Choosing operators to bound an ionization energy: 8 electrons in 7 orbitals of azomethane

Azomethane (C₂H₆N₂, SMILES C/N=N/C, with its heavy atoms numbered from the left). Bond lengths in Å: C1–N2, N3–C4 1.43; N2–N3 1.25. We keep 8 electrons in 7 delocalized RHF/6-31G orbitals, named by their main parts, and freeze the other 24. Filled in the mean field: 1 = σ(C1–N2) − σ(N3–C4), 2 = σ(C1–N2), 3 = σ(N3–C4) − sp(N3), 4 = π(N2–N3). Empty: 5 = π*(N2–N3), 6 = σ*(C1–N2) + σ*(N3–C4), 7 = σ*(C1–N2) − σ*(N3–C4).

Let a_p and b_p remove an up and a down electron from orbital p, and E_pq = a_p†a_q + b_p†b_q. Then H = Σ h_pq E_pq + ½ Σ (pq|rs) (E_pq E_rs − δ_qr E_ps) is defined by these rounded integrals, with h_pq = h_qp and (pq|rs) = (qp|rs) = (rs|pq). Any others are set to zero. That can drop small repulsion integrals, apart from their mean field, which we add to h. With that and the rounding, this H is only a model of the active space. Energies are in millihartree.
h11 = −4071, h22 = −3661, h33 = −3723, h44 = −3588, h55 = −3407, h66 = −2607, h77 = −2662, h12 = 139, h13 = −16, h16 = 459, h17 = −256, h23 = 141, h26 = 123, h27 = 381, h36 = −101, h37 = 236, h45 = 270, h67 = 196
(11|11) = 630, (11|22) = 383, (11|33) = 524, (11|44) = 444, (11|55) = 474, (11|66) = 449, (11|77) = 464, (22|22) = 607, (22|33) = 368, (22|44) = 430, (22|55) = 458, (22|66) = 447, (22|77) = 459, (33|33) = 663, (33|44) = 455, (33|55) = 484, (33|66) = 390, (33|77) = 414, (44|44) = 515, (44|55) = 534, (44|66) = 389, (44|77) = 413, (55|55) = 577, (55|66) = 413, (55|77) = 443, (66|66) = 446, (66|77) = 446, (77|77) = 456
(12|12) = 119, (13|13) = 70, (14|14) = 33, (15|15) = 42, (16|16) = 77, (17|17) = 75, (23|23) = 45, (24|24) = 28, (25|25) = 26, (26|26) = 77, (27|27) = 82, (34|34) = 23, (35|35) = 29, (36|36) = 33, (37|37) = 38, (45|45) = 176, (56|56) = 18, (57|57) = 19, (67|67) = 207
(11|12) = −112, (11|13) = −46, (11|16) = −65, (11|17) = 64, (11|23) = −22, (11|26) = −18, (11|27) = −53, (11|36) = −16, (11|37) = −15, (11|45) = −106, (11|67) = −145, (22|12) = 118, (22|13) = 34, (22|16) = −47, (22|23) = 48, (22|27) = −61, (22|36) = 26, (22|37) = −24, (22|45) = 80, (22|67) = 143, (33|12) = −86, (33|13) = 38, (33|16) = −75, (33|17) = 65, (33|23) = −88, (33|27) = −35, (33|36) = 24, (33|37) = −66, (33|45) = −135, (33|67) = −104, (44|16) = −83, (44|17) = 31, (44|23) = −17, (44|26) = −43, (44|27) = −79, (44|36) = 19, (44|37) = −46, (55|13) = 16, (55|16) = −96, (55|17) = 38, (55|23) = −20, (55|26) = −48, (55|27) = −95, (55|36) = 18, (55|37) = −51, (66|13) = −24, (66|16) = −16, (66|23) = 25, (66|27) = −22, (77|13) = −18, (77|16) = −39, (77|17) = 20, (77|23) = 18, (77|26) = −19, (77|27) = −45, (77|37) = −16
(12|13) = 23, (12|17) = −33, (12|23) = 44, (12|36) = 22, (12|45) = 100, (12|67) = 141, (13|16) = −20, (13|23) = −26, (13|26) = 16, (13|67) = 53, (14|15) = −28, (14|25) = 21, (14|46) = −15, (14|57) = −19, (15|24) = 26, (15|35) = 21, (15|47) = −17, (15|56) = −23, (16|17) = −50, (16|23) = 21, (16|27) = 53, (16|36) = −23, (16|37) = 39, (16|45) = 19, (17|23) = −22, (17|26) = 46, (17|36) = 29, (17|37) = −22, (17|45) = −61, (17|67) = −19, (23|37) = 17, (23|45) = 52, (23|67) = 44, (24|35) = 16, (24|56) = −18, (25|57) = −18, (26|27) = 61, (26|36) = 23, (26|45) = −40, (26|67) = 18, (27|37) = 24, (27|45) = −31, (34|35) = −23, (36|37) = −25, (36|67) = 35, (45|67) = 119

Let E₁ be the lowest energy of this finite-basis H for 8 electrons with total spin 0 (sector 1), and E₂ that for 7 electrons with total spin 1/2 (sector 2), in the same orbitals. To bound E₂ − E₁ we need both energies from both sides. ⟨H⟩ is linear in the moments γ_pq = ⟨E_pq⟩ and Γ(pq|rs) = ⟨E_pq E_rs⟩ − δ_qr γ_ps, the spin-free one- and two-electron reduced density matrices (RDMs). As H is real, we can take the state to be real, with γ_pq = γ_qp and Γ(pq|rs) = Γ(rs|pq) = Γ(qp|sr). Minimizing ⟨H⟩ over all values of the moments that meet a chosen set of necessary conditions is a semidefinite program, and gives a lower bound (the variational 2-RDM method, or bootstrap).

Our operators are the excitations E_pq, the triplet excitations M_pq = √6 b_p†a_q, the singlet pairs S_pq = b_q a_p + b_p a_q, the triplet pairs T_pq = √6 a_q a_p, the hole pairs S† and T†, and c_p = √2 a_p and c†. The square roots only clear fractions. Averaging a state over all directions of its spin leaves γ and Γ unchanged, so we always do so, for trial states too. Then γ and Γ determine the averages of our operators' products. Normal ordering gives
⟨S_pq†S_rs⟩ = Γ(pr|qs) + Γ(ps|qr)
⟨T_pq†T_rs⟩ = Γ(pr|qs) − Γ(ps|qr)
For holes, add 2δ_pq w_rs + 2δ_rs w_pq − δ_ps w_rq − δ_rq w_ps to each Γ(pq|rs), where w = δ − γ.

The N-representability conditions that we impose are:
- Sum rules, two for the number of electrons and one for the total spin: in sector 1, Σ γ_pp = 8, Σ_r Γ(pq|rr) = 7γ_pq and Σ_r Γ(pr|rq) = −2γ_pq, and in sector 2, Σ γ_pp = 7, Σ_r Γ(pq|rr) = 6γ_pq and Σ Γ(pq|qp) = −12.
- Box bounds: 0 ≤ γ_pp ≤ 2, 0 ≤ Γ(pp|qq) ≤ 4, and any other γ is within ±1 and Γ within ±2.
- ⟨A†A⟩ ≥ 0 for each single operator A above.
- The square O†O has ⟨O†O⟩ ≥ 0 for every real combination O of the operators in a chosen basis, so that their moment matrix ⟨A†B⟩ is positive semidefinite. It has a block for each type of operator, and the constant 1 counts as type E. Complete blocks give the P (S, T), Q (S†, T†) and G (E, M) conditions.

This H is small enough to diagonalize, so we do that first. To make a trial state for each sector, we take the main kets of its exact lowest state, and optimize and round their amplitudes. Each trial state, which we don't normalize, gives an upper bound. In its kets, pq creates the singlet pair a_p†b_q† + a_q†b_p†, pp creates a_p†b_p†, and a lone p creates a_p†.
ψ₁ = 200|11 22 33 44⟩ − 42|11 22 33 55⟩ − 7|11 33 44 66⟩ − 7|11 33 44 77⟩ − 7|22 33 44 66⟩ − 6|11 33 44 67⟩ − 6|22 33 44 77⟩ − 5|11 22 44 55⟩ + 5|12 33 44 67⟩ − 4|11 22 44 66⟩ − 4|11 22 44 77⟩ + 4|11 26 33 45⟩ + 4|13 22 44 67⟩ − 4|22 33 44 55⟩ + 4|22 33 44 67⟩ + 3|11 22 44 67⟩ + 3|11 23 44 66⟩ + 3|11 23 44 77⟩ + 3|11 27 33 45⟩ + 3|13 22 44 55⟩ − 3|13 22 44 66⟩ − 3|13 22 44 77⟩ − 3|14 22 33 57⟩ + 3|17 22 33 45⟩ + 2|11 33 55 66⟩ + 2|11 33 55 77⟩ − 2|16 22 33 45⟩ + 2|22 33 55 77⟩ + |11 33 55 67⟩ − |12 33 55 67⟩ − |13 22 55 67⟩ − |22 33 55 67⟩
Its energy is U₁ ≈ −17968.595, and its correlation energy, counted from its first ket, is 78. The orbitals hold 1.99, 1.99, 1.99, 1.91, 0.09, 0.02 and 0.02 electrons, each rounded separately.

ψ₂ = 100|11 22 44 3⟩ − 21|11 22 45 3⟩ − 16|11 22 55 3⟩ − 8|11 22 35 4⟩ − 7|11 22 44 7⟩ − 5|16 22 44 3⟩ − 4|11 27 44 3⟩ − 4|11 33 44 2⟩ + 4|11 33 45 2⟩ + 3|11 22 44 6⟩ − 3|11 44 66 3⟩ − 3|11 44 67 3⟩ − 3|11 44 77 3⟩ + 3|17 22 44 3⟩ − 3|22 44 66 3⟩ − 3|22 44 77 3⟩ + 2|11 22 45 7⟩ + 2|11 26 45 3⟩ + 2|11 27 45 3⟩ + 2|12 44 67 3⟩ − 2|17 22 55 3⟩ + 2|22 33 44 1⟩ + 2|22 44 67 3⟩ − |11 26 44 3⟩ − |11 26 55 3⟩ − |11 44 55 3⟩ + |11 44 66 2⟩ − |12 33 44 6⟩ − |14 22 57 3⟩ + |16 22 55 3⟩ + |17 22 45 3⟩ − |17 33 44 2⟩ − |22 33 44 6⟩ + |22 44 55 1⟩ − |22 44 55 3⟩ − |22 44 66 1⟩ + |22 44 67 1⟩ + |22 45 66 3⟩ − |22 45 67 3⟩ + |22 45 77 3⟩
Its energy is U₂ ≈ −17514.150, and its correlation energy, counted from the determinant of its most occupied natural orbitals, is 65. The orbitals hold 1.98, 1.98, 1.00, 1.88, 0.12, 0.02 and 0.02 electrons. We also solve each sector with complete blocks beforehand, and use those bounds and the exact energies to decide when to stop.

Each sector's gap is its U minus its lower bound, a gain is a rise of that bound, and the window on E₂ − E₁ is the sum of the two gaps. We use one basis for both sectors. We start with these operators in the basis:
Complete blocks: E, M
The bounds are then −17991.43 and −17572.6.

At each step we look for single operators or groups of up to three that would rule out either sector's minimizer, and shortlist them by cheap estimates that use the trial states. We try each candidate by solving both sectors again, and keep the one that narrows the window most per operator. Those that we show or work through are picked afterwards: the winner, the best for each sector alone, and a sample that favours the better ones. We give each with the lowest eigenvalue that its block would have at each sector's minimizer. It can gain only where that is negative. Choices are made before rounding, and ties or very near ties are broken arbitrarily. Gains, losses and computed bounds follow from the rounded gaps, so a very small gain or loss shows as zero. Moments, matrix entries, weights and other diagnostics are each rounded from unrounded values, so they can disagree in the last digits, or show as zero when small. Numbers are computed in floating point unless they are called proved. Proved bounds are rounded outwards, and their differences come from the printed numbers. By the minimizer we mean the optimal moments, taken near their analytic centre if they aren't unique.

The dual solution is a certificate: it writes ⟨H⟩ as the bound plus nonnegative terms, such as weighted squares. A term's slack is its value in ψ, so the slacks add up to the gap and show where the bound, or ψ, falls short. In a tight certificate, an operator's square can therefore have a large weight only if the operator nearly annihilates ψ. A certificate's split into squares isn't unique, so squares that we quote in different places can come from different splits.

Step 1. The gaps are 22.83 and 58.4. We try 19 candidates, and show 6.
The minimizer in sector 1 has Γ(34|35) = 0.013 (0.000 in ψ₁; coefficient −46 in ⟨H⟩, counting every term with this moment) and γ55 = 0.114 (0.092 in ψ₁). For A = S45†, B = S33† and C = S12†,
⟨A†A⟩ = 2 − γ44 − γ55 + Γ(44|55) + Γ(45|54) = 0.008
⟨A†B⟩ = 2Γ(34|35) = 0.025, ⟨B†B⟩ = 4 − 4γ33 + 2Γ(33|33) = 0.025
⟨A†C⟩ = Γ(14|25) + Γ(15|24) = −0.016, ⟨B†C⟩ = 2Γ(13|23) = 0.000, ⟨C†C⟩ = 2 − γ11 − γ22 + Γ(11|22) + Γ(12|21) = 0.02
So O = A − 0.6B + 0.5C has ⟨O†O⟩ = −0.024, against 0.015 in ψ₁.
add | eigenvalue in sector 1 | in sector 2 | gain in sector 1 | in sector 2
S11†, S22†, S33† | 0.021 | −0.27 | 0.00 | 3.5
S12†, S33†, S45† | −0.015 | −0.063 | 0.18 | 0.6
S15†, S35† | −0.0050 | 0.012 | 0.23 | 0.0
S33†, S44† | 0.0068 | −0.69 | 0.00 | 3.6
S33†, S44†, S55† | −0.12 | −0.78 | 1.89 | 4.2
T15†, T35† | −0.016 | 0.027 | 0.23 | 0.0
We keep S33†, S44† and S55†. To see why S44† and S55† go together, note that S44†|11 22 55 3⟩ = S55†|11 22 44 3⟩. These kets have amplitudes −16 and 100 in ψ₂, so they cancel in S44† + 0.16 S55†. Its square averages to 0.0044 in ψ₂, against 0.095 for S44† alone. The new certificate in sector 2 has S55† in the square of S44† + 0.72 S33† + 0.24 S55†, with weight 8.7, and its cross terms with S55† supply 5.9 of the coefficient 29 of Γ(35|35) in ⟨H⟩.

Step 2. The gaps are 20.94 and 54.2. We try 23 candidates, and show 8.
Sector 1. Slack in each block or other part of the certificate, leaving out any that rounds to zero: single operators 0.3, E 12.1, M 8.4, S† 0.1.
Sector 1. Terms with most slack, taking at most one from each block: the square of E57 + 0.94 E15 − 0.59 E14 − 0.46 E25 + … with weight 61 has 2.3; the square of M15 + 0.51 M57 − 0.47 M47 + 0.45 M35 + … with weight 35 has 1.8.
Sector 2. Slack by part: single operators 1, E 29, M 23, S† 1.
The minimizer in sector 2 has γ33 = 1.16 (1.00 in ψ₂), Γ(13|13) = −0.14 (0.00 in ψ₂; coefficient 70 in ⟨H⟩), γ11 = 1.96, Γ(11|11) = 1.94 and Γ(33|33) = 0.32. For O = S33† + 0.9 S11†,
⟨O†O⟩ = [4 − 4γ33 + 2Γ(33|33)] + 0.81[4 − 4γ11 + 2Γ(11|11)] + 3.6Γ(13|13) = 0.00 + 0.03 − 0.50 = −0.47, against 0.034 in ψ₂.
add | eigenvalue 1 | eigenvalue 2 | gain 1 | gain 2
S11† | −0.054 | −0.28 | 0.94 | 5.0
S12† | −0.000078 | −0.035 | 0.00 | 0.2
S13† | −0.032 | −0.074 | 0.51 | 1.5
S16† | −0.0090 | −0.0033 | 0.08 | 0.1
S22† | −0.089 | −0.19 | 1.29 | 1.5
S67† | −0.00038 | −0.0028 | 0.00 | 0.1
T17, T26, T27 | 0.0063 | −0.020 | 0.00 | 1.1
T15†, T35†, T47† | −0.021 | 0.023 | 0.76 | 0.0
We keep S11†. Since S11† puts an electron into the nearly full orbital 1, it nearly annihilates ψ₂, and its square averages to only 0.013 there. The new certificate in sector 2 has S11† in the square of S33† + 0.98 S11† + 0.77 S44† + 0.25 S55†, with weight 13, and its cross terms with S11† supply 49 of the coefficient 70 of Γ(13|13) in ⟨H⟩.

Step 3. The gaps are 20.00 and 49.2. We try 22 candidates, and show 8.
The minimizer in sector 2 has γ33 = 1.169 (1.00 in ψ₂), γ11 = 1.96, γ13 = −0.014, Γ(11|33) = 2.28, Γ(13|31) = −1.12, Γ(13|33) = −0.062 and Γ(33|33) = 0.342. For O = S33† + 0.9 S13†,
⟨O†O⟩ = [4 − 4γ33 + 2Γ(33|33)] + 0.81[2 − γ11 − γ33 + Γ(11|33) + Γ(13|31)] + 1.8[2Γ(13|33) − 2γ13] = 0.008 + 0.025 − 0.173 = −0.140, against 0.020 in ψ₂.
add | eigenvalue 1 | eigenvalue 2 | gain 1 | gain 2
S33, S66, S77 | 0.0011 | −0.059 | 0.00 | 0.2
S44, S45, S55 | 0.015 | −0.045 | 0.00 | 1.3
S13† | −0.048 | −0.092 | 1.10 | 1.9
S22† | −0.090 | −0.14 | 1.44 | 1.1
S23† | −0.0020 | −0.12 | 0.00 | 1.5
S66† | −0.041 | −0.017 | 0.59 | 0.3
T26, T27, T36 | 0.0068 | −0.022 | 0.00 | 0.9
T15†, T35†, T47† | −0.016 | 0.019 | 0.49 | 0.0
We keep S13†. Since S13† puts an electron into the nearly full orbital 1, it nearly annihilates ψ₂, and its square averages to only 0.0081 there. The new certificate in sector 2 has S13† in the square of S33† + 0.69 S13† + 0.6 S11† + 0.34 S44† + …, with weight 23, and its cross terms with S13† supply 65 of the coefficient 76 of Γ(13|33) in ⟨H⟩.

Step 4. The gaps are 18.90 and 47.3. We try 21 candidates, and show 9.
The minimizer in sector 2 has γ33 = 1.155 (1.00 in ψ₂), γ22 = 1.95, γ23 = 0.029, Γ(22|33) = 2.22, Γ(23|32) = −1.09, Γ(23|33) = 0.098 and Γ(33|33) = 0.32. For O = S33† − 0.9 S23†,
⟨O†O⟩ = [4 − 4γ33 + 2Γ(33|33)] + 0.81[2 − γ22 − γ33 + Γ(22|33) + Γ(23|32)] − 1.8[2Γ(23|33) − 2γ23] = 0.02 + 0.02 − 0.25 = −0.21, against 0.018 in ψ₂.
add | eigenvalue 1 | eigenvalue 2 | gain 1 | gain 2
S22† | −0.087 | −0.11 | 1.80 | 1.0
S23† | −0.0029 | −0.14 | 0.02 | 2.9
S26† | −0.0026 | −0.0051 | 0.02 | 0.1
S27† | −0.000002 | −0.0058 | 0.00 | 0.1
S37† | −0.0018 | −0.013 | 0.02 | 0.3
S45† | −0.040 | −0.046 | 0.57 | 0.9
S67† | −0.00032 | −0.0031 | 0.01 | 0.0
S77† | −0.036 | −0.016 | 0.93 | 0.4
T17†, T45† | −0.0075 | 0.040 | 0.16 | 0.0
We keep S23†, which puts a singlet pair into σ(C1–N2) and σ(N3–C4) − sp(N3).

Step 5. The gaps are 18.88 and 44.4. We try 20 candidates, and show 10.
The minimizer in sector 2 has γ33 = 1.12 (1.00 in ψ₂). For A = S33† and B = S37†,
⟨A†A⟩ = 4 − 4γ33 + 2Γ(33|33) = 0.013
⟨A†B⟩ = −2γ37 + 2Γ(33|37) = 0.143, ⟨B†B⟩ = 2 − γ33 − γ77 + Γ(33|77) + Γ(37|73) = 0.88
So O = A − 0.2B has ⟨O†O⟩ = −0.0090, against 0.011 in ψ₂.
add | eigenvalue 1 | eigenvalue 2 | gain 1 | gain 2
S44, S45, S55 | 0.015 | −0.036 | 0.00 | 1.0
S22† | −0.090 | −0.16 | 1.81 | 1.6
S34†, S35† | 0 | −0.13 | 0.00 | 3.5
S36† | −0.012 | −0.011 | 0.09 | 0.1
S37† | −0.0022 | −0.022 | 0.02 | 0.7
S67† | −0.00042 | −0.0015 | 0.01 | 0.0
S77† | −0.036 | −0.0065 | 0.97 | 0.2
T26, T27 | 0.0075 | −0.013 | 0.00 | 0.5
T26, T27, T36 | 0.0057 | −0.019 | 0.00 | 0.7
T16†, T17†, T45† | −0.010 | 0.025 | 0.26 | 0.0
We keep S22†, which puts a singlet pair into σ(C1–N2).

Step 6. The gaps are 17.07 and 42.8. We try 19 candidates, and show 8.
Sector 2. The off-diagonal moments that lower the minimizer's energy most, relative to ψ₂, are Γ(45|45) = −0.37 (−0.29 in ψ₂; coefficient 176 in ⟨H⟩), Γ(11|45) = −0.47 (−0.52 in ψ₂; coefficient −212 in ⟨H⟩) and Γ(33|45) = −0.23 (−0.26 in ψ₂; coefficient −270 in ⟨H⟩).
The minimizer in sector 1 has Γ(34|35) = 0.020 (0.000 in ψ₁; coefficient −46 in ⟨H⟩) and Γ(36|36) = −0.15 (−0.04 in ψ₁; coefficient 33 in ⟨H⟩). For A = S33†, B = S45† and C = S66†,
⟨A†A⟩ = 4 − 4γ33 + 2Γ(33|33) = 0.024
⟨A†B⟩ = 2Γ(34|35) = 0.041, ⟨B†B⟩ = 2 − γ44 − γ55 + Γ(44|55) + Γ(45|54) = 0.006
⟨A†C⟩ = 2Γ(36|36) = −0.29, ⟨B†C⟩ = 2Γ(46|56) = −0.01, ⟨C†C⟩ = 4 − 4γ66 + 2Γ(66|66) = 3.94
So O = A − B + 0.1C has ⟨O†O⟩ = −0.069, against 0.041 in ψ₁.
add | eigenvalue 1 | eigenvalue 2 | gain 1 | gain 2
S12† | −0.0049 | −0.16 | 0.06 | 2.1
S37† | −0.0043 | −0.025 | 0.05 | 0.8
S45†, S66† | −0.066 | −0.043 | 1.66 | 0.9
S45†, S66†, S77† | −0.10 | −0.055 | 2.65 | 1.2
S66† | −0.039 | −0.016 | 0.77 | 0.3
S77† | −0.039 | −0.013 | 1.03 | 0.3
T17, T26, T27 | 0.0011 | −0.015 | 0.00 | 0.7
T26, T27, T36 | 0.0041 | −0.017 | 0.00 | 0.6
We keep S12†. The new certificate in sector 2 has S12† in the square of S33† − 0.89 S23† − 0.51 S12† + 0.48 S13† + …, with weight 21, and its cross terms with S12† supply −43 of the coefficient −52 of Γ(13|23) in ⟨H⟩.

Step 7. The gaps are 17.01 and 40.7. We try 18 candidates, and show 10.
Sector 1. Off the diagonal, the energy is lowered most by Γ(16|16) = −0.15 (−0.07 in ψ₁; coefficient 77 in ⟨H⟩), Γ(17|17) = −0.13 (−0.06 in ψ₁; coefficient 75 in ⟨H⟩), Γ(26|27) = −0.10 (−0.06 in ψ₁; coefficient 122 in ⟨H⟩) and Γ(37|37) = −0.16 (−0.04 in ψ₁; coefficient 38 in ⟨H⟩).
The minimizer in sector 2 has γ33 = 1.11 (1.00 in ψ₂) and Γ(15|24) = −0.05 (0.00 in ψ₂; coefficient 52 in ⟨H⟩). For A = S12†, B = S33† and C = S45†,
⟨A†A⟩ = 2 − γ11 − γ22 + Γ(11|22) + Γ(12|21) = 0.023
⟨A†B⟩ = 2Γ(13|23) = 0.010, ⟨B†B⟩ = 4 − 4γ33 + 2Γ(33|33) = 0.024
⟨A†C⟩ = Γ(14|25) + Γ(15|24) = −0.074, ⟨B†C⟩ = 2Γ(34|35) = 0.022, ⟨C†C⟩ = 2 − γ44 − γ55 + Γ(44|55) + Γ(45|54) = 0.19
So O = A − 0.5B + 0.4C has ⟨O†O⟩ = −0.019, against 0.026 in ψ₂.
add | eigenvalue 1 | eigenvalue 2 | gain 1 | gain 2
S26† | −0.00053 | −0.0025 | 0.00 | 0.0
S34†, S35† | 0 | −0.13 | 0.00 | 3.6
S36† | −0.0088 | −0.021 | 0.06 | 0.4
S37†, S45†, S77† | −0.069 | −0.086 | 2.27 | 3.5
S45† | −0.043 | −0.049 | 0.83 | 1.3
S45†, S66† | −0.068 | −0.058 | 2.02 | 1.9
S45†, S66†, S77† | −0.11 | −0.070 | 3.10 | 2.6
S45†, S77† | −0.069 | −0.057 | 2.21 | 2.0
S67† | −0.016 | −0.019 | 0.09 | 0.2
S77† | −0.041 | −0.017 | 1.17 | 0.5
We keep S45†, which puts a singlet pair into π(N2–N3) and π*(N2–N3). Note that S45†|11 22 45 3⟩ = −S55†|11 22 44 3⟩ and S45†|11 22 35 4⟩ = 0.5 S55†|11 22 44 3⟩. In ψ₂, |11 22 45 3⟩, |11 22 35 4⟩ and |11 22 44 3⟩ have amplitudes −21, −8 and 100, so they cancel in S45† − 0.17 S55†. Its square averages to 0.012 in ψ₂, against 0.12 for S45† alone. The new certificate in sector 2 has S45† in the square of S12† + 0.72 S23† − 0.67 S11† + 0.67 S45† − 0.15 S55† + …, with weight 20, and its cross terms with S45† supply −36 of the coefficient −56 of Γ(14|15) in ⟨H⟩.

Step 8. The gaps are 16.18 and 39.4. We try 17 candidates, and show 11.
Sector 2. Terms with most slack: the square of E45 + 0.95 E22 + 0.72 E76 − 2.76 + … with weight 188 has 6; the square of M17 − 0.63 M11 − 0.62 M16 − 0.6 M37 + … with weight 33 has 3.3; the square of S13† + 0.92 S11† + 0.81 S33† + 0.69 S22† + … with weight 19 has 2.2.
The minimizer in sector 1 has Γ(37|37) = −0.16 (−0.04 in ψ₁; coefficient 38 in ⟨H⟩) and Γ(33|33) = 1.976 (1.989 in ψ₁). For A = S33†, B = S11† and C = S77†,
⟨A†A⟩ = 4 − 4γ33 + 2Γ(33|33) = 0.022
⟨A†B⟩ = 2Γ(13|13) = 0.004, ⟨B†B⟩ = 4 − 4γ11 + 2Γ(11|11) = 0.032
⟨A†C⟩ = 2Γ(37|37) = −0.31, ⟨B†C⟩ = 2Γ(17|17) = −0.26, ⟨C†C⟩ = 4 − 4γ77 + 2Γ(77|77) = 3.93
So O = A + 0.6B + 0.1C has ⟨O†O⟩ = −0.016, against 0.033 in ψ₁.
add | eigenvalue 1 | eigenvalue 2 | gain 1 | gain 2
S16† | −0.010 | −0.0021 | 0.15 | 0.1
S26† | −0.0032 | −0.0049 | 0.05 | 0.2
S27† | −0.00080 | −0.010 | 0.02 | 0.5
S34†, S35† | 0 | −0.14 | 0.00 | 4.0
S37†, S66† | −0.044 | −0.055 | 1.27 | 2.0
S37†, S66†, S77† | −0.089 | −0.080 | 2.33 | 2.8
S66† | −0.043 | −0.017 | 1.19 | 0.6
S66†, S77† | −0.089 | −0.037 | 2.27 | 1.3
S77† | −0.041 | −0.017 | 1.38 | 0.7
T17†, T45† | −0.0061 | 0.035 | 0.08 | 0.0
T23†, T45† | −0.020 | 0.022 | 0.17 | 0.0
We keep S77†.

Step 9. The gaps are 14.80 and 38.7. We try 16 candidates, and show 6.
Sector 1. Slack by part: E 9.6, M 3.7, S† 1.5.
Sector 1. Terms with most slack: the square of E45 + 0.83 E22 − 0.8 E17 − 1.96 + … with weight 128 has 1.8; the square of S11† + 0.97 S33† + 0.85 S13† + 0.57 S44† + … with weight 27 has 1.0.
The minimizer in sector 2 has γ33 = 1.11 (1.00 in ψ₂) and Γ(34|53) = 0.36 (0.26 in ψ₂; coefficient −46 in ⟨H⟩). For A = S34† and B = S35†,
⟨A†A⟩ = 2 − γ33 − γ44 + Γ(33|44) + Γ(34|43) = 0.00
⟨A†B⟩ = −γ45 + Γ(33|45) + Γ(34|53) = 0.36, ⟨B†B⟩ = 2 − γ33 − γ55 + Γ(33|55) + Γ(35|53) = 0.82
So O = A − 0.4B has ⟨O†O⟩ = −0.16, against 0.044 in ψ₂.
add | eigenvalue 1 | eigenvalue 2 | gain 1 | gain 2
S26† | −0.0030 | −0.0047 | 0.04 | 0.1
S34†, S35† | 0 | −0.14 | 0.00 | 3.9
S37† | −0.0038 | −0.041 | 0.06 | 1.5
S66† | −0.030 | −0.016 | 0.89 | 0.6
S67† | −0.032 | −0.028 | 0.63 | 0.9
T17, T26, T27 | 0.0001 | −0.015 | 0.00 | 0.8
We keep S34† and S35†. Note that S34†|11 22 45 3⟩ = −S35†|11 22 44 3⟩ and S34†|11 22 35 4⟩ = −S35†|11 22 44 3⟩. In ψ₂, |11 22 45 3⟩, |11 22 35 4⟩ and |11 22 44 3⟩ have amplitudes −21, −8 and 100, so they cancel in S34† − 0.29 S35†. Its square averages to 0.030 in ψ₂, against 0.10 for S34† alone. The new certificate in sector 2 has S35† in the square of S34† − 0.36 S35†, with weight 43, and its cross terms with S35† supply −31 of the coefficient −46 of Γ(34|53) in ⟨H⟩.

Step 10. The gaps are 14.80 and 34.8. We try 23 candidates, and show 10.
The minimizer in sector 2 has γ33 = 1.08 (1.00 in ψ₂). For A = S33†, B = S22†, C = S12† and D = S67†,
⟨A†A⟩ = 4 − 4γ33 + 2Γ(33|33) = 0.011
⟨A†B⟩ = 2Γ(23|23) = 0.014, ⟨B†B⟩ = 4 − 4γ22 + 2Γ(22|22) = 0.052
⟨A†C⟩ = 2Γ(13|23) = 0.000, ⟨B†C⟩ = −2γ12 + 2Γ(12|22) = 0.002, ⟨C†C⟩ = 2 − γ11 − γ22 + Γ(11|22) + Γ(12|21) = 0.023
⟨A†D⟩ = 2Γ(36|37) = 0.087, ⟨B†D⟩ = 2Γ(26|27) = −0.217, ⟨C†D⟩ = Γ(16|27) + Γ(17|26) = −0.151, ⟨D†D⟩ = 2 − γ66 − γ77 + Γ(66|77) + Γ(67|76) = 1.96
So O = A − 0.8B − 0.7C − 0.2D has ⟨O†O⟩ = −0.033, against 0.061 in ψ₂.
add | eigenvalue 1 | eigenvalue 2 | gain 1 | gain 2
S16† | −0.0080 | −0.0010 | 0.11 | 0.0
S24† | −0.00021 | −0.0047 | 0.00 | 0.0
S37† | −0.0038 | −0.054 | 0.06 | 2.1
S46† | 0 | −0.00066 | 0.00 | 0.0
S47† | 0 | −0.0012 | 0.00 | 0.0
S56† | −0.0011 | −0.000059 | 0.01 | 0.0
S66† | −0.030 | −0.011 | 0.89 | 0.4
S67† | −0.032 | −0.029 | 0.63 | 0.8
T15†, T35†, T47† | −0.0021 | 0.022 | 0.02 | 0.0
T23†, T45† | −0.020 | 0.034 | 0.15 | 0.0
We keep S37†. Note that S33†|11 22 44 7⟩ = −2 S37†|11 22 44 3⟩. These kets have amplitudes −7 and 100 in ψ₂, so they cancel in S33† − 0.14 S37†. Its square averages to 0.0067 in ψ₂, against 0.025 for S33† alone. The new certificate in sector 2 has S37† in the square of S33† + 0.56 S13† + 0.52 S11† − 0.16 S37† + …, with weight 50, and its cross terms with S37† supply −31 of the coefficient −132 of Γ(33|37) in ⟨H⟩.

Step 11. The gaps are 14.74 and 32.7. We try 22 candidates, and show 7.
The minimizer in sector 2 has γ33 = 1.07 (1.00 in ψ₂). For A = S22†, B = S33†, C = S12† and D = S67†,
⟨A†A⟩ = 4 − 4γ22 + 2Γ(22|22) = 0.051
⟨A†B⟩ = 2Γ(23|23) = 0.022, ⟨B†B⟩ = 4 − 4γ33 + 2Γ(33|33) = 0.025
⟨A†C⟩ = −2γ12 + 2Γ(12|22) = 0.003, ⟨B†C⟩ = 2Γ(13|23) = 0.000, ⟨C†C⟩ = 2 − γ11 − γ22 + Γ(11|22) + Γ(12|21) = 0.018
⟨A†D⟩ = 2Γ(26|27) = −0.23, ⟨B†D⟩ = 2Γ(36|37) = 0.10, ⟨C†D⟩ = Γ(16|27) + Γ(17|26) = −0.15, ⟨D†D⟩ = 2 − γ66 − γ77 + Γ(66|77) + Γ(67|76) = 1.96
So O = A − B + 0.8C + 0.2D has ⟨O†O⟩ = −0.053, against 0.057 in ψ₂.
add | eigenvalue 1 | eigenvalue 2 | gain 1 | gain 2
S26† | −0.0029 | −0.0027 | 0.05 | 0.1
S27† | −0.00090 | −0.0030 | 0.02 | 0.1
S46† | 0 | −0.00049 | 0.00 | 0.0
S47† | 0 | −0.0010 | 0.00 | 0.1
S66† | −0.029 | −0.013 | 0.89 | 0.4
S67† | −0.034 | −0.037 | 0.70 | 0.9
T15†, T35†, T47† | −0.0020 | 0.019 | 0.01 | 0.0
We keep S67†.

Step 12. The gaps are 14.04 and 31.8. We try 22 candidates, and show 6.
The minimizer in sector 1 has Γ(14|64) = 0.007 (0.000 in ψ₁; coefficient −30 in ⟨H⟩). For A = S16†, B = S44† and C = S55†,
⟨A†A⟩ = 2 − γ11 − γ66 + Γ(11|66) + Γ(16|61) = 0.008
⟨A†B⟩ = 2Γ(14|64) = 0.0137, ⟨B†B⟩ = 4 − 4γ44 + 2Γ(44|44) = 0.176
⟨A†C⟩ = 2Γ(15|65) = 0.001, ⟨B†C⟩ = 2Γ(45|45) = −0.795, ⟨C†C⟩ = 4 − 4γ55 + 2Γ(55|55) = 3.78
So O = A − B − 0.2C has ⟨O†O⟩ = −0.011, against 0.011 in ψ₁.
add | eigenvalue 1 | eigenvalue 2 | gain 1 | gain 2
S16† | −0.0091 | −0.0042 | 0.13 | 0.1
S26† | −0.0039 | −0.0040 | 0.05 | 0.0
S46† | 0 | −0.00066 | 0.00 | 0.0
S66† | −0.052 | −0.025 | 2.50 | 0.9
T26, T27 | 0.0091 | −0.011 | 0.00 | 0.4
T17†, T45† | −0.00085 | 0.041 | 0.01 | 0.0
We keep S66†.

Step 13. The gaps are 11.54 and 30.9. We try 21 candidates, and show 9.
Sector 2. Slack by part: single operators 0.2, E 17.8, M 8.2, S† 4.7.
Sector 2. Off the diagonal, the energy is lowered most by Γ(45|45) = −0.34 (−0.29 in ψ₂; coefficient 176 in ⟨H⟩), Γ(33|45) = −0.236 (−0.264 in ψ₂; coefficient −270 in ⟨H⟩) and Γ(11|45) = −0.49 (−0.52 in ψ₂; coefficient −212 in ⟨H⟩).
The minimizer in sector 2 has γ33 = 1.06 (1.00 in ψ₂). For A = S11†, B = S33† and C = S36†,
⟨A†A⟩ = 4 − 4γ11 + 2Γ(11|11) = 0.041
⟨A†B⟩ = 2Γ(13|13) = 0.022, ⟨B†B⟩ = 4 − 4γ33 + 2Γ(33|33) = 0.024
⟨A†C⟩ = 2Γ(13|16) = 0.140, ⟨B†C⟩ = −2γ36 + 2Γ(33|36) = −0.069, ⟨C†C⟩ = 2 − γ33 − γ66 + Γ(33|66) + Γ(36|63) = 0.93
So O = A − B − 0.2C has ⟨O†O⟩ = −0.025, against 0.050 in ψ₂.
add | eigenvalue 1 | eigenvalue 2 | gain 1 | gain 2
S33, S67, S77 | 0.011 | −0.029 | 0.00 | 0.1
S14†, S25† | 0 | −0.018 | 0.00 | 0.5
S15† | −0.00083 | −0.00021 | 0.01 | 0.0
S16† | −0.011 | −0.0066 | 0.19 | 0.2
S27† | −0.00084 | −0.0022 | 0.01 | 0.0
S36† | −0.0040 | −0.041 | 0.05 | 1.2
S47† | 0 | −0.00080 | 0.00 | 0.0
T26, T27 | 0.0061 | −0.011 | 0.00 | 0.5
T37†, T45† | −0.0025 | 0.13 | 0.07 | 0.0
We keep S36†.

Step 14. The gaps are 11.49 and 29.66. We try 20 candidates, and show 7.
The minimizer in sector 1 has Γ(14|64) = 0.006 (0.000 in ψ₁; coefficient −30 in ⟨H⟩) and Γ(34|34) = 0.003 (0.010 in ψ₁; coefficient 23 in ⟨H⟩). For A = S44†, B = S16†, C = S33† and D = S55†,
⟨A†A⟩ = 4 − 4γ44 + 2Γ(44|44) = 0.1799
⟨A†B⟩ = 2Γ(14|64) = 0.0121, ⟨B†B⟩ = 2 − γ11 − γ66 + Γ(11|66) + Γ(16|61) = 0.010
⟨A†C⟩ = 2Γ(34|34) = 0.0059, ⟨B†C⟩ = 2Γ(13|63) = 0.0031, ⟨C†C⟩ = 4 − 4γ33 + 2Γ(33|33) = 0.020
⟨A†D⟩ = 2Γ(45|45) = −0.798, ⟨B†D⟩ = 2Γ(15|65) = 0.001, ⟨C†D⟩ = 2Γ(35|35) = −0.081, ⟨D†D⟩ = 4 − 4γ55 + 2Γ(55|55) = 3.77
So O = A − 0.9B + 0.6C + 0.2D has ⟨O†O⟩ = −0.011, against 0.013 in ψ₁.
add | eigenvalue 1 | eigenvalue 2 | gain 1 | gain 2
S14†, S24†, S57† | −0.011 | −0.029 | 0.22 | 0.21
S16† | −0.0090 | −0.0062 | 0.16 | 0.12
S24† | −0.00061 | −0.020 | 0.00 | 0.07
S25† | 0 | −0.011 | 0.00 | 0.35
S27† | −0.0010 | −0.0035 | 0.01 | 0.06
T27, T37, T45 | 0.019 | −0.017 | 0.00 | 0.21
T23†, T45† | −0.045 | 0.029 | 0.36 | 0.00
We keep S25†, which puts a singlet pair into σ(C1–N2) and π*(N2–N3). The new certificate in sector 2 has S25† in the square of S34† − 0.38 S25† − 0.34 S35†, with weight 48.

Step 15. The gaps are 11.49 and 29.31. We try 19 candidates, and show 8.
Sector 2. Terms with most slack: the square of E45 + 0.9 E22 + 0.75 E76 − 2.45 + … with weight 180 has 5; the square of S22† + 0.86 S11† + 0.83 S13† + 0.81 S33† + … with weight 26 has 2.2.
The minimizer in sector 1 has Γ(14|64) = 0.006 (0.000 in ψ₁; coefficient −30 in ⟨H⟩) and Γ(34|34) = 0.003 (0.010 in ψ₁; coefficient 23 in ⟨H⟩). For A = S44†, B = S16†, C = S33† and D = S55†,
⟨A†A⟩ = 4 − 4γ44 + 2Γ(44|44) = 0.1799
⟨A†B⟩ = 2Γ(14|64) = 0.0121, ⟨B†B⟩ = 2 − γ11 − γ66 + Γ(11|66) + Γ(16|61) = 0.010
⟨A†C⟩ = 2Γ(34|34) = 0.0059, ⟨B†C⟩ = 2Γ(13|63) = 0.0031, ⟨C†C⟩ = 4 − 4γ33 + 2Γ(33|33) = 0.020
⟨A†D⟩ = 2Γ(45|45) = −0.798, ⟨B†D⟩ = 2Γ(15|65) = 0.001, ⟨C†D⟩ = 2Γ(35|35) = −0.081, ⟨D†D⟩ = 4 − 4γ55 + 2Γ(55|55) = 3.77
So O = A − 0.9B + 0.6C + 0.2D has ⟨O†O⟩ = −0.011, against 0.013 in ψ₁.
add | eigenvalue 1 | eigenvalue 2 | gain 1 | gain 2
S14† | 0 | −0.0085 | 0.00 | 0.07
S16† | −0.0090 | −0.0047 | 0.16 | 0.09
S24† | −0.00061 | −0.031 | 0.00 | 0.16
S56† | 0 | −0.00041 | 0.00 | 0.02
T26, T27 | 0.0060 | −0.010 | 0.00 | 0.34
T37, T45 | 0.029 | −0.015 | 0.00 | 0.12
T15†, T35†, T47† | −0.0052 | 0.021 | 0.08 | 0.00
T23†, T45† | −0.045 | 0.022 | 0.36 | 0.00
We keep S16†.

Step 16. The gaps are 11.33 and 29.22. We try 18 candidates, and show 9.
The minimizer in sector 2 has Γ(34|75) = 0.020 (0.000 in ψ₂; coefficient 0 in ⟨H⟩) and Γ(44|55) = 0.057 (0.069 in ψ₂). For A = T45, B = T37 and C = T27,
⟨A†A⟩ = Γ(44|55) − Γ(45|54) = 0
⟨A†B⟩ = Γ(34|75) − Γ(35|74) = 0.023, ⟨B†B⟩ = Γ(33|77) − Γ(37|73) = 0.022
⟨A†C⟩ = Γ(24|75) − Γ(25|74) = 0.005, ⟨B†C⟩ = Γ(23|77) − Γ(27|73) = −0.013, ⟨C†C⟩ = Γ(22|77) − Γ(27|72) = 0.02
So O = A − 0.7B − 0.4C has ⟨O†O⟩ = −0.030, against 0.031 in ψ₂.
add | eigenvalue 1 | eigenvalue 2 | gain 1 | gain 2
S14†, S24†, S57† | −0.011 | −0.038 | 0.22 | 0.32
S24† | −0.0014 | −0.032 | 0.01 | 0.18
S26† | −0.0046 | −0.0020 | 0.05 | 0.02
S46† | 0 | −0.00020 | 0.00 | 0.01
S57† | 0 | −0.00052 | 0.00 | 0.03
T26, T27 | 0.0060 | −0.010 | 0.00 | 0.34
T27, T37, T45 | 0.020 | −0.018 | 0.00 | 0.18
T15†, T35†, T47† | −0.0053 | 0.019 | 0.08 | 0.00
T23†, T45† | −0.043 | 0.018 | 0.36 | 0.00
We keep S14†, S24† and S57†. The new certificate in sector 2 has S57† in the square of S34† + 0.53 S24† − 0.48 S14† + 0.04 S57† + …, with weight 16.

With 21 operators added, the gaps are 11.11 and 28.90. We stop here, because our limited search finds no candidate that gains much per operator, though a wider one might. Complete blocks would leave 9.36 and 23.27. This is what each of the earlier choices is now worth:
operators | loss in sector 1 if removed | in sector 2
S33†, S44†, S55† | 10.09 | 28.7
S11† | 4.45 | 9.4
S13† | 1.64 | 5.6
S23† | 0.66 | 5.2
S22† | 3.26 | 4.5
S12† | 1.91 | 6.0
S45† | 1.23 | 2.0
S77† | 2.52 | 1.9
S34†, S35† | 0.01 | 4.8
S37† | 0.06 | 1.7
S67† | 2.28 | 2.0
S66† | 2.62 | 1.3
S36† | 0.02 | 1.2
S25† | 0.01 | 0.45
S16† | 0.16 | 0.08

The sum-of-squares certificate for the conditions that we chose, rounded to rational numbers and verified in exact arithmetic, proves E₁ ≥ −17979.71. These are some of its main squares:
weight | operator | slack
273 | E22 + 0.73 E67 + 0.69 E76 − 2.44 + … | 1.0
260 | E27 + 0.71 E26 + 0.55 E16 + 0.29 + … | 0.7
216 | E17 − 0.73 E16 + 0.57 E26 + 0.33 E36 + … | 0.6
143 | E45 + 0.23 E55 + 0.22 E44 − 0.6 + … | 0.7
The sum E44 + E55 counts the electrons in π(N2–N3) and π*(N2–N3) together, and that number fluctuates much less than its parts: its variance is 0.0055 in ψ₁, against 0.17 for E55 alone.

The sum-of-squares certificate for the conditions that we chose, rounded to rational numbers and verified in exact arithmetic, proves E₂ ≥ −17543.05. These are some of its main squares:
weight | operator | slack
233 | E27 + 0.71 E26 + 0.61 E16 + 0.59 + … | 2.3
212 | E45 + 0.68 E22 + 0.53 E67 − 2.03 + … | 4.0
180 | E17 − 0.81 E16 + 0.71 E26 + 0.45 + … | 1.8
151 | E76 + 0.92 E67 + 0.68 E22 + 0.59 E13 + … | 1.5

With the trial states, we have proved −17979.71 ≤ E₁ ≤ −17968.59 and −17543.05 ≤ E₂ ≤ −17514.15, and so 425.54 ≤ E₂ − E₁ ≤ 465.56. In particular, sector 1 is the lower. This holds for this rounded H, and is not a bound for the real molecule. Our earlier diagonalization gave E₂ − E₁ ≈ 450.51.